Building the Kantorovich potential of three electrons on 6 sites of a square lattice

A finite lattice model has three electrons, at most two per site. The sites are A (0,0), B (1,0), C (1,1), D (2,1), E (0,2), F (1,2):

  A B
    C D
  E F

The Coulomb pair energy 100/r is rounded to w = 100, 71, 50, 45 at squared distances r² = 1, 2, 4, 5. A pair on one site has w = 150. The mean occupations are ρ = A 0.5, B 0.3, C 0.65, D 0.25, E 0.35, F 0.95. A plan is a mixture of configurations (lists of occupied sites) with these means, and V is the least mean repulsion of any plan. No quantum state with these occupations has less.

The pair energies are
    A   B   C   D   E   F
A 150 100  71  45  50  45
B     150 100  71  45  50
C         150 100  71 100
D             150  45  71
E                 150 100
F                     150

Given any potential u on the sites, call a configuration's repulsion minus its sum of u its net energy. If c is the lowest of the 50 net energies, averaging gives V ≥ c + Σ u_i ρ_i. Start from the potential of ρ less the one unit of charge nearest the site (its own first), rounded: u = A 103, B 126, C 175, D 120, E 126, F 150. The lowest are ACE, ACF, ADF, with c = 192 − 103 − 175 − 126 = −212, so V ≥ −212 + 419.65 = 207.65.

If every lowest configuration has at most k electrons in a set S, but ρ(S) > k, raising u on S by δ gains δ(ρ(S) − k), until a fuller configuration ties. Each step scans many sets for an S with a large gain. It lists the configurations that are lowest, then one that ties with them soonest and its present net energy. A site written twice counts double, and is raised by 2δ.
1. S = EF has ρ = 1.3 but gets 1 from ACE, ACF, ADF. BEF has 2 there, at 195 − 126 − 126 − 150 = −207, so δ = 5. Now u = (103, 126, 175, 120, 131, 155), c = −217, V ≥ 209.15.
2. S = CDEF has ρ = 2.2 but gets 2 from ACE, ACF, ADF, BEF. CDE has 3 there, at 216 − 175 − 120 − 131 = −210, so δ = 7. Now u = (103, 126, 182, 127, 138, 162), c = −231, V ≥ 210.55.
3. S = BCDF has ρ = 2.15 but gets at most 2 from ACE, ACF, ADF, BEF, CDE. BDF has 3 there, at 192 − 126 − 127 − 162 = −223, so δ = 8. Now u = (103, 134, 190, 135, 138, 170), c = −247, V ≥ 211.75.
4. S = CDEFF has ρ = 3.15 but gets 3 from ACF, ADF, BDF, BEF, CDE. CEF has 4 there, at 271 − 190 − 138 − 170 = −227, so δ = 20. Now u = (103, 134, 210, 155, 158, 210), c = −307, V ≥ 214.75.

The lowest configurations can now be mixed into ρ, and such a plan attains the bound:
probability | configuration | repulsion | sum of u
0.45 | ACF | 71 + 45 + 100 = 216 | 523
0.15 | BDF | 71 + 50 + 71 = 192 | 499
0.15 | BEF | 45 + 50 + 100 = 195 | 502
0.15 | CEF | 71 + 100 + 100 = 271 | 578
0.05 | ADF | 45 + 45 + 71 = 161 | 468
0.05 | CDE | 100 + 71 + 45 = 216 | 523
Hence V = 0.45·216 + 0.15·192 + 0.15·195 + 0.15·271 + 0.05·161 + 0.05·216 = 214.75, which is 189.83 below the mean field, ½Σ_ij w_ij ρ_i ρ_j ≈ 404.58. Relative to that 189.83, the gap was 3.7% initially, 3.0% after step 1, 2.2% after step 2 and 1.6% after step 3.

Other starting points would have given:
trial potential | u, rounded | lowest | V ≥ | gap
zero | 0, 0, 0, 0, 0, 0 | ADE | 140 | 39%
the Hartree potential Σ_j w_ij ρ_j | 223, 241, 308, 230, 243, 298 | ACF | 196.65 | 9.5%
the Fermi–Amaldi potential, 2/3 of Σ_j w_ij ρ_j | 148, 161, 205, 153, 162, 199 | ADF | 200.55 | 7.5%